Building the Kantorovich potential of three electrons on 8 sites of a square lattice

A finite lattice model has three electrons, at most two per site. The sites are A (0,0), B (0,1), C (1,1), D (0,2), E (1,2), F (2,2), G (0,3), H (1,3):

  A
  B C
  D E F
  G H

The Coulomb pair energy 100/r is rounded to w = 100, 71, 50, 45, 35, 33, 32 at squared distances r² = 1, 2, 4, 5, 8, 9, 10. A pair on one site has w = 300. The mean occupations are ρ = A 0.2, B 0.4, C 0.5, D 0.5, E 0.5, F 0.3, G 0.3, H 0.3. A plan is a mixture of configurations (lists of occupied sites) with these means, and V is the least mean repulsion of any plan. No quantum state with these occupations has less.

The pair energies are
    A   B   C   D   E   F   G   H
A 300 100  71  50  45  35  33  32
B     300 100 100  71  45  50  45
C         300  71 100  71  45  50
D             300 100  50 100  71
E                 300 100  71 100
F                     300  45  71
G                         300 100
H                             300

Given any potential u on the sites, call a configuration's repulsion minus its sum of u its net energy. If c is the lowest of the 112 net energies, averaging gives V ≥ c + Σ u_i ρ_i. Start from the Hartree potential Σ_j w_ij ρ_j, rounded: u = A 213, B 318, C 340, D 352, E 369, F 260, G 268, H 276. The lowest is CDE, with c = 271 − 340 − 352 − 369 = −790, so V ≥ −790 + 941.5 = 151.5.

If every lowest configuration has at most k electrons in a set S, but ρ(S) > k, raising u on S by δ gains δ(ρ(S) − k), until a fuller configuration ties. Each step scans many sets for an S with a large gain. It lists the configurations that are lowest, then one that ties with them soonest and its present net energy.
1. S = AFG has ρ = 0.8 but gets none from CDE. BEG has 1 there, at 192 − 318 − 369 − 268 = −763, so δ = 27. Now u = (240, 318, 340, 352, 369, 287, 295, 276), c = −790, V ≥ 173.1.
2. S = AEFH has ρ = 1.3 but gets 1 from BEG, CDE. ADE has 2 there, at 195 − 240 − 352 − 369 = −766, so δ = 24. Now u = (264, 318, 340, 352, 393, 311, 295, 300), c = −814, V ≥ 180.3.
3. S = ABCH has ρ = 1.4 but gets 1 from ADE, BEG, CDE. CDH has 2 there, at 192 − 340 − 352 − 300 = −800, so δ = 14. Now u = (278, 332, 354, 352, 393, 311, 295, 314), c = −828, V ≥ 185.9.
4. S = ABC has ρ = 1.1 but gets 1 from ADE, BEG, CDE, CDH. ACE has 2 there, at 216 − 278 − 354 − 393 = −809, so δ = 19. Now u = (297, 351, 373, 352, 393, 311, 295, 314), c = −847, V ≥ 187.8.
5. S = AFGH has ρ = 1.1 but gets at most 1 from ACE, ADE, BEG, CDE, CDH. AEG has 2 there, at 149 − 297 − 393 − 295 = −836, so δ = 11. Now u = (308, 351, 373, 352, 393, 322, 306, 325), c = −858, V ≥ 188.9.
6. S = F has ρ = 0.3 but gets none from ACE, ADE, AEG, BEG, CDH. CDF has 1 there, at 192 − 373 − 352 − 322 = −855, so δ = 3. Now u = (308, 351, 373, 352, 393, 325, 306, 325), c = −858, V ≥ 189.8.
7. S = ABFH has ρ = 1.2 but gets 1 from ACE, ADE, AEG, BEG, CDF, CDH. BCH has 2 there, at 195 − 351 − 373 − 325 = −854, so δ = 4. Now u = (312, 355, 373, 352, 393, 329, 306, 329), c = −862, V ≥ 190.6.
8. S = EFH has ρ = 1.1 but gets 1 from ACE, ADE, AEG, BCH, BEG, CDF, CDH. BEF has 2 there, at 216 − 355 − 393 − 329 = −861, so δ = 1. Now u = (312, 355, 373, 352, 394, 330, 306, 330), c = −863, V ≥ 190.7.

The lowest configurations can now be mixed into ρ, and such a plan attains the bound:
probability | configuration | repulsion | sum of u
0.2 | BEG | 71 + 50 + 71 = 192 | 1055
0.2 | CDF | 71 + 71 + 50 = 192 | 1055
0.2 | CDH | 71 + 50 + 71 = 192 | 1055
0.1 | ADE | 50 + 45 + 100 = 195 | 1058
0.1 | AEG | 45 + 33 + 71 = 149 | 1012
0.1 | BCH | 100 + 45 + 50 = 195 | 1058
0.1 | BEF | 71 + 45 + 100 = 216 | 1079
Hence V = 0.2·192 + 0.2·192 + 0.2·192 + 0.1·195 + 0.1·149 + 0.1·195 + 0.1·216 = 190.7, which is 279.79 below the mean field, ½Σ_ij w_ij ρ_i ρ_j = 470.49. Relative to that 279.79, the gap was 14% initially, 3.7% after step 2, 1.0% after step 4, 0.32% after step 6 and 0.036% after step 7.

Since c doesn't depend on ρ, the same u is a tangent bound for every other density:
charge moved | tangent bound | exact | an optimal plan
0.1 from B to E | 190.7 + 0.1·39 = 194.6 | 195.2 | 0.3 CDH + 0.2 BEF + 0.1 ADE + 0.1 AEG + 0.1 BEG + 0.1 CDF + 0.1 CEG
0.2 from F to B | 190.7 + 0.2·25 = 195.7 | 200.8 | 0.3 BEG + 0.2 CDH + 0.1 ACD + 0.1 ADE + 0.1 BCE + 0.1 BCH + 0.1 BDF
0.2 from H to F | 190.7 + 0.2·0 = 190.7 | 190.7 | 0.4 CDF + 0.2 BEG + 0.1 ADE + 0.1 AEG + 0.1 BCH + 0.1 BEF
0.3 from H to B | 190.7 + 0.3·25 = 198.2 | 208.4 | 0.3 BEG + 0.2 ACD + 0.2 BCE + 0.2 BDF + 0.1 CDF